Slicing a valley into transverse oscillators

(a) A particle in two dimensions has H = −∇² + V with V = x⁴ + x² + (3x² + 2)²y² (ħ²/2m = 1). E₀ is its lowest energy. Bound E₀ from below by solving for y at fixed x, and from above by a trial state.
(b) As in (a), with V = 3x⁴ + x² + (3x² + 2)²y².
(c) As in (a), with V = 4x⁴ + x² + (3x² + 2)²y².

Bounds are rounded outwards (lower ones down, upper ones up). Gaps and percentages come from the rounded numbers as printed.

(a) At fixed x the y oscillator has energy at least 3x² + 2. So E₀ is at least the lowest level of a particle on the line, for which now V = x⁴ + 4x² + 2. Its ground state is even, so work on x > 0. For real W(x), integrating ‖ψ′ + Wψ‖² by parts gives H = A†A + U, with A = d/dx + W and U = V + W′ − W² (W(0) = 0 leaves no boundary term). As A†A ≥ 0, E₀ ≥ inf U, and a number lies under U if the difference can be written with no negative term.

With W = ax, U = x⁴ + (4 − a²)x² + a + 2, and inf U is largest near a = 2.12. For W = 13x/6,
  W′ = 13/6 and W² = 169x²/36
  U = x⁴ − 25x²/36 + 25/6
  U − 1165/288 = x⁴ − 25x²/36 + 35/288 = (x² − 25/72)² + 5/5184 ≥ 0
so E₀ ≥ 1165/288 > 4.045.

With W = bx² + ax, U = (1 − b²)x⁴ − 2abx³ + (4 − a²)x² + 2bx + a + 2, and inf U is largest near a = 2.11 and b = 0.152. For W = x²/8 + 17x/8,
  W′ = x/4 + 17/8 and W² = x⁴/64 + 17x³/32 + 289x²/64
  U = 63x⁴/64 − 17x³/32 − 33x²/64 + x/4 + 33/8
  U − 221/54 = (x − 2/3)²(63x²/64 + 25x/32 + 7/96) + x²/64 ≥ 0
so E₀ ≥ 221/54 > 4.092.

Upper bound, in the plane. Under ψ², let x and y be independent Gaussians with variances α and β, and means 0. The Gaussian has ⟨H⟩ = 1/(4α) + 1/(4β) + 3α² + α + β(27α² + 12α + 4), and α = 1/5 and β = 1/5 give E₀ ≤ 5/4 + 5/4 + 8/25 + 187/125 = 1079/250 = 4.316.

So 4.092 ≤ E₀ ≤ 4.316, a gap of 5.3% of the zero-point energy. Numerically (uncertified) E₀ ≈ 4.2107. On the same scale the lower bounds 4.045 and 4.092 miss it by 3.9% and 2.8%, and the upper by 2.5%. The problem on the line has its level near 4.1588, so slicing causes 44% of the best lower bound's miss.

(b) At fixed x the y oscillator has energy at least 3x² + 2. So E₀ is at least the lowest level of a particle on the line, for which now V = 3x⁴ + 4x² + 2.

With W = ax, U = 3x⁴ + (4 − a²)x² + a + 2, and inf U is largest near a = 2.30. For W = 7x/3,
  W′ = 7/3 and W² = 49x²/9
  U = 3x⁴ − 13x²/9 + 13/3
  U − 4043/972 = 3x⁴ − 13x²/9 + 169/972 = 3(x² − 13/54)² ≥ 0
so E₀ ≥ 4043/972 > 4.159.

With W = bx² + ax, U = (3 − b²)x⁴ − 2abx³ + (4 − a²)x² + 2bx + a + 2, and inf U is largest near a = 2.29 and b = 0.374. For W = 2x²/5 + 23x/10,
  W′ = 4x/5 + 23/10 and W² = 4x⁴/25 + 46x³/25 + 529x²/100
  U = 71x⁴/25 − 46x³/25 − 129x²/100 + 4x/5 + 43/10
  U − 171/40 = (x − 2/3)²(71x²/25 + 146x/75 + 307/11700) + (2/117)(x − 53/60)² ≥ 0
so E₀ ≥ 171/40 = 4.275.

Upper bound, in the plane. The Gaussian has ⟨H⟩ = 1/(4α) + 1/(4β) + 9α² + α + β(27α² + 12α + 4), and α = 3/16 and β = 3/16 give E₀ ≤ 4/3 + 4/3 + 129/256 + 5529/4096 = 55547/12288 < 4.521.

So 4.275 ≤ E₀ ≤ 4.521, a gap of 5.5% of the zero-point energy. Numerically (uncertified) E₀ ≈ 4.4353. On the same scale the lower bounds 4.159 and 4.275 miss it by 6.2% and 3.6%, and the upper by 1.9%. The problem on the line has its level near 4.3900, so slicing causes 28% of the best lower bound's miss.

(c) At fixed x the y oscillator has energy at least 3x² + 2. So E₀ is at least the lowest level of a particle on the line, for which now V = 4x⁴ + 4x² + 2.

With W = ax, U = 4x⁴ + (4 − a²)x² + a + 2, and inf U is largest near a = 2.38. For W = 5x/2,
  W′ = 5/2 and W² = 25x²/4
  U = 4x⁴ − 9x²/4 + 9/2
  U − 25/6 = 4x⁴ − 9x²/4 + 1/3 = 4(x² − 9/32)² + 13/768 ≥ 0
so E₀ ≥ 25/6 > 4.166.

With W = bx² + ax, U = (4 − b²)x⁴ − 2abx³ + (4 − a²)x² + 2bx + a + 2, and inf U is largest near a = 2.36 and b = 0.464. For W = x²/2 + 19x/8,
  W′ = x + 19/8 and W² = x⁴/4 + 19x³/8 + 361x²/64
  U = 15x⁴/4 − 19x³/8 − 105x²/64 + x + 35/8
  U − 13/3 = 15x⁴/4 − 19x³/8 − 105x²/64 + x + 1/24 = x(x − 2/3)²(15x/4 + 21/8) + (1/6)(x − 1/2)² + 5x²/192 ≥ 0
so E₀ ≥ 13/3 > 4.333.

Upper bound, in the plane. The Gaussian has ⟨H⟩ = 1/(4α) + 1/(4β) + 12α² + α + β(27α² + 12α + 4), and α = 1/6 and β = 5/24 give E₀ ≤ 3/2 + 6/5 + 1/2 + 45/32 = 737/160 < 4.607.

So 4.333 ≤ E₀ ≤ 4.607, a gap of 6.1% of the zero-point energy. Numerically (uncertified) E₀ ≈ 4.5268. On the same scale the lower bounds 4.166 and 4.333 miss it by 8.0% and 4.3%, and the upper by 1.8%. The problem on the line has its level near 4.4837, so slicing causes 22% of the best lower bound's miss.